Testing a 2-RDM bound against second-order perturbation theory: 6 electrons in 6 orbitals of the molecule C1CN2NC12 with its C2–N3 bond stretched to 1.70 Å

The molecule C₃H₆N₂ (SMILES C1CN2NC12, with its heavy atoms numbered from the left), with its C2–N3 bond stretched from 1.49 to 1.70 Å. Bond lengths in Å: C1–C2 1.53; C1–H7 1.09. We keep 6 electrons in 6 localized RHF/6-31G orbitals, and freeze the other 32. Filled in the mean field: 1 = σ(C1–C2), 2 = σ(C1–H7), 3 = σ(C2–N3). Empty: 4 = σ*(C2–N3), 5 = σ*(C1–C2), 6 = σ*(C1–H7).

H = Σ h_pq E_pq + ½ Σ (pq|rs)(E_pq E_rs − δ_qr E_ps), where E_pq = a_p†a_q + b_p†b_q, and a and b annihilate up and down electrons. Our bounds are for this finite model, defined by these rounded integrals, with h_pq = h_qp, (pq|rs) = (qp|rs) = (rs|pq) and all others zero. Repulsion integrals under 10 were replaced by their mean field. All energies are in millihartree.
h11 = −2926, h22 = −2589, h33 = −2460, h44 = −1917, h55 = −2043, h66 = −1717, h12 = −125, h13 = −142, h14 = −62, h15 = −55, h16 = −45, h23 = 24, h24 = −10, h25 = −78, h26 = −235, h34 = −153, h35 = 79, h36 = −11, h45 = 2, h46 = 22, h56 = −16
(11|11) = 680, (11|22) = 401, (11|33) = 373, (11|44) = 417, (11|55) = 619, (11|66) = 406, (22|22) = 685, (22|33) = 222, (22|44) = 232, (22|55) = 414, (22|66) = 637, (33|33) = 642, (33|44) = 582, (33|55) = 369, (33|66) = 225, (44|44) = 590, (44|55) = 417, (44|66) = 234, (55|55) = 611, (55|66) = 420, (66|66) = 641
(12|12) = 17, (13|13) = 13, (14|14) = 21, (15|15) = 153, (16|16) = 17, (25|25) = 22, (26|26) = 158, (34|34) = 171, (35|35) = 12, (45|45) = 22, (56|56) = 22
(11|12) = 15, (11|13) = 11, (11|25) = 31, (11|26) = 93, (11|34) = 91, (11|35) = −24, (22|12) = 19, (22|15) = 100, (22|16) = 23, (22|24) = 10, (22|34) = 25, (22|35) = −16, (33|13) = 25, (33|14) = 31, (33|15) = −69, (33|25) = 13, (33|26) = 32, (33|34) = −65, (33|36) = 11, (33|45) = −25, (44|13) = 19, (44|14) = 22, (44|15) = −96, (44|25) = 17, (44|26) = 33, (44|45) = −14, (55|12) = 10, (55|25) = 23, (55|26) = 101, (55|34) = 94, (55|35) = −20, (66|12) = 12, (66|15) = 105, (66|16) = 16, (66|26) = −11, (66|34) = 24, (66|35) = −16
(12|15) = 10, (12|16) = 15, (12|25) = 17, (12|56) = 16, (13|14) = 15, (13|35) = −10, (13|45) = −14, (14|35) = −13, (14|45) = −20, (15|26) = 42, (15|34) = −44, (16|25) = 14, (16|56) = 18, (25|56) = 19, (34|35) = −10, (35|45) = 14

To see why a bound on the energy E of the lowest singlet is loose, we weaken the correlation. Let F = Σ ε_p n_p, where ε is the diagonal of the Fock matrix, and replace H by F + λ(H − F). Does the bound get the energy right to second order in λ, and which conditions make it do so? The variational 2-RDM (two-electron reduced density matrix) lower bound, or bootstrap, is a semidefinite program. Its unknowns are the one- and two-body moments (expectation values), and it minimizes ⟨H⟩ under conditions that the true state meets. The moments that it finds, the minimizer, need not be those of any state. They can be taken real, and averaged over spin rotations. We start with the sum rules ⟨N⟩ = 6, ⟨E_pq N⟩ = 6⟨E_pq⟩ and ⟨S²⟩ = 0, and with ⟨O†O⟩ ≥ 0 for every O that removes two electrons (the P condition), adds two (Q) or moves one (G). At each step we try further conditions, shortlist them by their results, and from that list keep the cheapest that gains at least nine tenths as much as the best, as λ → 0 when we aim at weak coupling and otherwise at λ = 1.

For orbital 1, say, α1 = a1†a1, β1 = b1†b1, α1′ = 1 − α1, n1 = E11, m1 = 2 − n1, S1 is its spin, and z1, s1 and d1 project on zero, single and double occupation. A configuration lists the number of electrons in each orbital. The upper bound comes from a trial state, here the lowest singlet eigenvector, at −10076.416. Its main configurations, with their weights rounded down, are 222000 96.2%, 220200 1.8%, 202002 0.77%, 022020 0.73%, 121110 0.17%, 112011 0.12%. Numbers are computed in floating point unless they are called proved. Proved bounds are rounded outwards. Unproved energies and gains can be off by 1 in their last digit, as we round them so that they add up. Working uses the printed numbers, an expectation value given without working uses the unrounded moments, and a 0 may be a small number rounded.

The ε_p = h_pp + Σ_i [2(pp|ii) − (pi|pi)], summed over filled i, are −728, −675, −641, 353, 574 and 644. The mean-field determinant has ⟨H⟩ = −10019.
Second-order perturbation theory lowers the energy by λ² times the sum over excitations of a squared matrix element divided by the rise in F. That is 171²/1988 ≈ 14.71 for 33→44, 158²/2638 ≈ 9.46 for 22→66, 153²/2604 ≈ 8.99 for 11→55, 4(13² − (−13)·(−44) + 44²)/2296 ≈ 2.67 for 13→45, 4(42² − 42·14 + 14²)/2621 ≈ 2.09 for 12→56, 21²/2162 ≈ 0.20 for 11→44, 22²/2498 ≈ 0.19 for 22→55, 17²/2744 ≈ 0.11 for 11→66 and 0.15 for the rest, which add up to 38.57.

At λ = 1, ½ and ¼, the lowest singlet's energy less the determinant's, divided by λ², is −57.416, −45.912 and −41.891. The gaps that P, Q and G leave, divided by λ², are 2.853, 1.997 and 1.721. Their limit as λ → 0 comes from another semidefinite program, for the first- and second-order changes in the moments, and is 1.500. It isn't zero, so P, Q and G get even the second-order energy wrong.

Step 1. We aim at weak coupling, and look at λ = ¼, with the lowest eigenvector there as the trial state. We show a few of the moments, rounded, in units of 10⁻⁶. We mostly pick ones that differ a lot from the trial state's, or that a test below depends on.
moment | meaning | trial state | minimizer
d6 | σ*(C1–H7) doubly occupied | 269 | 287
z2 | σ(C1–H7) empty | 272 | 296
m3n6 | holes in σ(C2–N3) times electrons in σ*(C1–H7) | 1 | 936
n4n6 | electrons in σ*(C2–N3) times electrons in σ*(C1–H7) | 1 | 955
S1·S2 | spin correlation of σ(C1–C2) and σ(C1–H7) | −20 | −26
S1·S6 | spin correlation of σ(C1–C2) and σ*(C1–H7) | 12 | 31
E51² | a pair from σ(C1–C2) to σ*(C1–C2) | −31858 | −33621
Against the trial state, the minimizer changes the terms of H that move no electrons by +0.110. Among the others, it saves most on moving a pair from σ(C1–C2) to σ*(C1–C2) (−0.067), then a pair from σ(C1–H7) to σ*(C1–H7) (−0.041), then a pair from σ(C2–N3) to σ*(C2–N3) (−0.033).
With K = n4 + n5 + n6 electrons excited, ⟨K(K − 1)⟩/⟨K⟩ would be 1 for double excitations alone. It is 1.00 in the trial state and 2.07 in the minimizer, whose excitations come in larger bunches.

To leading order, a double excitation's probability is the square of its amplitude, the moment that moves two electrons from given filled to given empty spin orbitals. So the sum of those squares, divided by half the number of excited electrons, should be at most 1 to that order. It is 0.999 in the trial state and 1.050 in the minimizer, which gets more amplitude than it pays for in excited electrons.

To find the numbered tests, we scan thousands of simple inequalities at the minimizer, and pick a few that it breaks, favouring short ones with a large estimated gain.

(1) The spin of σ(C1–C2) can couple to σ*(C1–H7) only while that holds one electron, and S1·S6 is −¾ in a singlet and ¼ in a triplet. So S1·S6 ≤ ¼ s6.
⟨¼ s6 − S1·S6⟩ = ¼(47) − 31 = −19.25, which is impossible. The trial state gives 1.3.

(2) W = 2 S2·S6 + S1·S2 vanishes unless σ(C1–H7) has an unpaired electron. If only orbital 6 has one too, W ≥ −3/2, and if only 1 has, W ≥ −¾. If both have, W is ¾ in the quartet and −¾ ± ½√3 in the doublets. So, rounding down, W ≥ −(13/8) s2.
⟨(13/8) s2 + 2 S2·S6 + S1·S2⟩ = (13/8)(31) + 2(−28) + (−26) ≈ −32, which is impossible. The trial state gives 1.8.

Erdahl's T1 condition is ⟨O†O + OO†⟩ ≥ 0 for any sum O of products of three annihilators. The three-body terms cancel. T2 is like T1, but for products of a creator followed by two annihilators. T2′ extends T2 by letting each of its two squares add its own single annihilators, on any of the same orbitals, to O. Three sets in braces give the orbitals for each of O's three factors. Doublet or quartet limits O to that spin. We can ask that a few orbitals have a positive reduced density matrix, with only the electron numbers and spins that the other orbitals can complete. Its higher moments are new unknowns, shared with any other condition on those orbitals.
A condition's cost is its number of Lagrange multipliers: one for an equation or inequality, and r(r + 1)/2 for each spin block with r rows, which makes 2034 for P, Q and G.
Several candidates are chosen in advance, with each factor on all the filled or all the empty orbitals. They include two blocks of T2′ that we already expect, together, to get the second order right. To search for good orbitals for another condition, we estimate the gains of many choices at the λ that we look at, solve with up to three of the most promising, and list the best at that λ. Other candidates may just take the orbitals of a numbered test. In all we solve with 20 conditions, and list 13.
condition | cost | gap/λ² at 1 | at ½ | at ¼ | as λ → 0
density matrix of {1,6} | 15 | 2.827 | 1.992 | 1.720 | 1.499
density matrix of {1,2,6} | 105 | 2.366 | 1.390 | 1.142 | 0.975
T1 on {1,2,3}{4,5,6}{4,5,6} | 423 | 1.212 | 0.330 | 0.206 | 0.205
T1 on {1,2,3}{1,2,3}{4,5,6} | 423 | 1.210 | 0.247 | 0.118 | 0.115
T2 on {4,5,6}†{1,2,3}{1,2,3} | 423 | 2.853 | 1.997 | 1.721 | 1.500
T1 on {1,3}{2,4,5}{1,2,3,4,5} | 510 | 1.824 | 1.019 | 0.834 | 0.719
doublet T2 on {1,2,3,4,5}†{1,3}{3,5} | 630 | 2.437 | 1.520 | 1.273 | 1.119
T2 on {1,3,4}†{4,5}{1,3,5} | 681 | 1.841 | 1.116 | 0.934 | 0.809
T2′ on {1,2,5,6}†{2,5}{5,6} | 744 | 2.185 | 1.338 | 1.107 | 0.957
T2′ on {1,2,3}†{4,5,6}{4,5,6} | 825 | 1.522 | 0.544 | 0.293 | 0.141
T2′ on {4,5,6}†{1,2,3}{1,2,3} | 825 | 1.655 | 0.567 | 0.253 | 0.043
T2′ on {1,2,3}†{4,5,6}{4,5,6} plus T2′ on {4,5,6}†{1,2,3}{1,2,3} | 1650 | 1.304 | 0.417 | 0.176 | 0.000
doublet T1 | 2485 | 0.372 | 0.092 | 0.049 | 0.046
The cheapest that gets the second order right, to these digits, is T2′ on {1,2,3}†{4,5,6}{4,5,6} plus T2′ on {4,5,6}†{1,2,3}{1,2,3}. We keep T1 on {1,2,3}{1,2,3}{4,5,6}.

Step 2. We aim at weak coupling, and look at λ = ¼, with the lowest eigenvector there as the trial state.
moment | meaning | trial state | minimizer
z2 | σ(C1–H7) empty | 272 | 277
m2n4 | holes in σ(C1–H7) times electrons in σ*(C2–N3) | 1 | 444
n4n6 | electrons in σ*(C2–N3) times electrons in σ*(C1–H7) | 1 | 441
E52² | a pair from σ(C1–H7) to σ*(C1–C2) | −4465 | −5838
E62E21 | electrons from σ(C1–H7) to σ*(C1–H7) and from σ(C1–C2) to σ(C1–H7) | 0 | −17
⟨K(K − 1)⟩/⟨K⟩ is 1.40, against 1.00 in the trial state.

The ratio of squared amplitudes to excited pairs is now 1.002.

(3) This tests the amplitude for moving two electrons from σ(C1–H7) and σ*(C1–C2) to σ(C1–C2) and σ*(C1–H7) with the T2 operators u = b2†a2a6, v = b6†a1a6 and w = b1†a2a5, writing (u,v) for ⟨u†v + vu†⟩.
(u,u) = ⟨α2β2′α6 + α2′β2α6′⟩ = ⟨α2′ − α2′β2′ − α2′α6 + β2′α6⟩ = 303 − 277 − 294 + 271 = 3
(v,v) = ⟨α1α6β6′ + α1′α6′β6⟩ = ⟨α6 − α1′α6 + α1′β6 − α6β6⟩ = 299 − 22 + 29 − 272 = 34
(w,w) = ⟨β1′α2α5 + β1α2′α5′⟩ = ⟨α2′ − β1′α2′ + β1′α5 − α2′α5⟩ = 303 − 28 + 257 − 24 = 508
(u,v) = ⟨−a2†b6†b2a1⟩ = 8
(u,w) = ⟨−a6†b1†b2a5⟩ = 46
(v,w) = 0
For O = 11u − 2v − w, (O,O) = 121(3) + 4(34) + 508 − 44(8) − 22(46) + 4(0) = −357, which is impossible. The trial state gives 151.

Braces limit O to some orbitals.
We solve with 14 conditions, and list 8.
condition | cost | gap/λ² at 1 | at ½ | at ¼ | as λ → 0
(3) with any coefficients | 6 | 1.204 | 0.240 | 0.111 | 0.107
quartet T1 | 210 | 1.153 | 0.241 | 0.117 | 0.115
T1 on {1,2,3}{4,5,6}{4,5,6} | 423 | 1.033 | 0.206 | 0.103 | 0.100
T2 on {1,2,6} | 423 | 1.171 | 0.232 | 0.108 | 0.104
T1 on {1,2,4,5,6} | 875 | 0.912 | 0.180 | 0.087 | 0.089
T2′ on {2,5,6}†{1,2,6}{2,5,6} | 1446 | 0.995 | 0.195 | 0.087 | 0.082
T2′ on {1,2,3}†{4,5,6}{4,5,6} plus T2′ on {4,5,6}†{1,2,3}{1,2,3} | 1650 | 0.887 | 0.165 | 0.054 | 0.000
T2 on {4,5,6}†{1,2,3}{4,5,6} | 1863 | 1.004 | 0.204 | 0.101 | 0.094
The cheapest that gets the second order right, to these digits, is T2′ on {1,2,3}†{4,5,6}{4,5,6} plus T2′ on {4,5,6}†{1,2,3}{1,2,3}. We keep T2′ on {1,2,3}†{4,5,6}{4,5,6} plus T2′ on {4,5,6}†{1,2,3}{1,2,3}.

Step 3. We aim at full strength, and look at λ = 1. The unit is now 10⁻⁵.
moment | meaning | trial state | minimizer
m2n4 | holes in σ(C1–H7) times electrons in σ*(C2–N3) | 77 | 1100
m2n5 | holes in σ(C1–H7) times electrons in σ*(C1–C2) | 202 | 516
n4n6 | electrons in σ*(C2–N3) times electrons in σ*(C1–H7) | 72 | 1126
S5·S6 | spin correlation of σ*(C1–C2) and σ*(C1–H7) | −71 | −37
E51E43 | electrons from σ(C1–C2) to σ*(C1–C2) and from σ(C2–N3) to σ*(C2–N3) | 6768 | 7304
Against the trial state, the minimizer changes the terms of H that move no electrons by +2.29. Among the others, it saves most on moving two electrons from σ(C1–C2) and σ(C2–N3) to σ*(C2–N3) and σ*(C1–C2) (−0.57), then two electrons from σ(C1–C2) and σ(C1–H7) to σ*(C1–C2) and σ*(C1–H7) (−0.34), then a pair from σ(C2–N3) to σ*(C2–N3) (−0.32).
⟨K(K − 1)⟩/⟨K⟩ is 1.48, against 1.04 in the trial state.

(4) This tests the amplitude for moving two electrons from σ(C1–H7) and σ*(C1–C2) to σ(C1–C2) and σ*(C1–H7) with the T1 operators u = a2a5b6, v = a2b5a6 and w = a1a6b6.
(u,u) = ⟨α2α5β6 + α2′α5′β6′⟩ = ⟨α2′ − α2′α5 − α2′β6 + α5β6⟩ = 911 − 119 − 842 + 114 = 64
(v,v) = ⟨α2β5α6 + α2′β5′α6′⟩ = ⟨α2′ − α2′β5 − α2′α6 + β5α6⟩ = 911 − 139 − 879 + 114 = 7
(w,w) = ⟨α1α6β6 + α1′α6′β6′⟩ = ⟨α1′ − α1′α6 − α1′β6 + α6β6⟩ = 1012 − 115 − 138 + 828 = 1587
(u,v) = ⟨−a5†b6†b5a6⟩ = −24
(u,w) = ⟨a1†a6†a5a2⟩ = −381
(v,w) = ⟨−a1†b6†b5a2⟩ = 229
For O = 3u − 3v + w, (O,O) = 9(64) + 9(7) + 1587 − 18(−24) + 6(−381) − 6(229) = −1002, which is impossible. The trial state gives 178.

We solve with 8 conditions, and list 5.
condition | cost | gap/λ² at 1 | at ½ | at ¼ | as λ → 0
(4) with any coefficients | 6 | 0.858 | 0.157 | 0.053 | 0.000
T1 on {1,2,3,4,5} | 875 | 0.506 | 0.111 | 0.040 | 0.000
T2 on {4,5,6}†{1,2,3}{4,5,6} | 1863 | 0.787 | 0.146 | 0.050 | 0.000
T2′ on {1,3,4,5}†{1,3,4}{3,4,5} | 2380 | 0.529 | 0.113 | 0.039 | 0.000
T2 on {1,3,4,5} | 2380 | 0.549 | 0.114 | 0.038 | 0.000
We keep T1 on {1,2,3,4,5}.

Step 4. We aim at full strength, and look at λ = 1.
moment | meaning | trial state | minimizer
z2 | σ(C1–H7) empty | 810 | 844
m2n4 | holes in σ(C1–H7) times electrons in σ*(C2–N3) | 77 | 1003
m2n5 | holes in σ(C1–H7) times electrons in σ*(C1–C2) | 202 | 389
n4n6 | electrons in σ*(C2–N3) times electrons in σ*(C1–H7) | 72 | 988
E51E43 | electrons from σ(C1–C2) to σ*(C1–C2) and from σ(C2–N3) to σ*(C2–N3) | 6768 | 7122
Against the trial state, the minimizer changes the terms of H that move no electrons by +1.27. Among the others, it saves most on moving two electrons from σ(C1–C2) and σ(C2–N3) to σ*(C2–N3) and σ*(C1–C2) (−0.33), then two electrons from σ(C1–C2) and σ(C1–H7) to σ*(C1–C2) and σ*(C1–H7) (−0.31), then a pair from σ(C2–N3) to σ*(C2–N3) (−0.21).
⟨K(K − 1)⟩/⟨K⟩ is 1.33, against 1.04 in the trial state.

(5) This tests the amplitude for moving two electrons from σ(C1–H7) and σ*(C1–C2) to σ(C1–C2) and σ*(C1–H7) with the T2 operators u = b2†a2a6, v = b6†a2a6 and w = b1†a2a5.
(u,u) = ⟨α2β2′α6 + α2′β2α6′⟩ = ⟨α2′ − α2′β2′ − α2′α6 + β2′α6⟩ = 907 − 844 − 879 + 842 = 26
(v,v) = ⟨α2α6β6′ + α2′α6′β6⟩ = ⟨α6 − α2′α6 + α2′β6 − α6β6⟩ = 894 − 879 + 842 − 836 = 21
(w,w) = ⟨β1′α2α5 + β1α2′α5′⟩ = ⟨α2′ − β1′α2′ + β1′α5 − α2′α5⟩ = 907 − 128 + 810 − 84 = 1505
(u,v) = ⟨b6†b2α2′ − b6†b2α6⟩ = 10 − 22 = −12
(u,w) = ⟨−a6†b1†b2a5⟩ = 222
(v,w) = ⟨−a5†b6†b1a6⟩ = 8
For O = 6u + 2v − w, (O,O) = 36(26) + 4(21) + 1505 + 24(−12) − 12(222) − 4(8) = −459, which is impossible. The trial state gives 407. Mixing in 459/866 ≈ 53% of the trial state would repair it, so alone it can close at most that much of the gap.

(6) This tests the amplitude for moving two electrons from σ(C1–H7) and σ*(C1–C2) to σ(C1–C2) and σ*(C1–H7) with the T1 operators u = a2b5a6 and v = a1a6b6.
(u,u) = ⟨α2β5α6 + α2′β5′α6′⟩ = ⟨α2′ − α2′β5 − α2′α6 + β5α6⟩ = 907 − 110 − 879 + 93 = 11
(v,v) = ⟨α1α6β6 + α1′α6′β6′⟩ = ⟨α1′ − α1′α6 − α1′β6 + α6β6⟩ = 972 − 92 − 112 + 836 = 1604
(u,v) = ⟨−a1†b6†b5a2⟩ = 222
For O = 7u − v, (O,O) = 49(11) + 1604 − 14(222) = −965, which is impossible. The trial state gives 201.

We solve with 6 conditions, and list 5.
condition | cost | gap/λ² at 1 | at ½ | at ¼ | as λ → 0
(5) alone | 1 | 0.488 | 0.111 | 0.040 | 0.000
quartet T1 | 210 | 0.492 | 0.108 | 0.039 | 0.000
T1 on {1,2,5,6} | 220 | 0.367 | 0.087 | 0.032 | 0.000
density matrix of {1,2,5,6} | 860 | 0.281 | 0.057 | 0.016 | 0.000
density matrices of {1,2,5,6} and {1,3,4,5} | 1720 | 0.166 | 0.026 | 0.006 | 0.000
We keep the density matrices of {1,2,5,6} and {1,3,4,5}.

At λ = 1 the gap is now 0.166, and the error in the second-order energy has gone from 1.500 to 0.000. Leaving out each addition in turn would lose 0.001, 0.070, 0.017 and 0.340 at λ = 1. For comparison, P, Q and G would leave 0.361 with all of T1 at a cost of 2695, or 0.026 with all of T2′ at a cost of 30201.

For the conditions that we kept, the Lagrange multipliers write H as a constant plus terms with nonnegative expectation values (a sum-of-squares certificate, too long to print). Rounding them and the trial state, checking in exact arithmetic and rounding the result outwards proves −10076.582 ≤ E ≤ −10076.416.
Evaluating the certificate in the trial state shows where the remaining gap is, rounded so as to add up: 0.004 in P, 0.019 in Q, 0.065 in G, 0.001 in T1 on {1,2,3}{1,2,3}{4,5,6}, 0.026 in T2′ on {1,2,3}†{4,5,6}{4,5,6} plus T2′ on {4,5,6}†{1,2,3}{1,2,3}, 0.011 in T1 on {1,2,3,4,5} and 0.040 in the density matrices of {1,2,5,6} and {1,3,4,5}.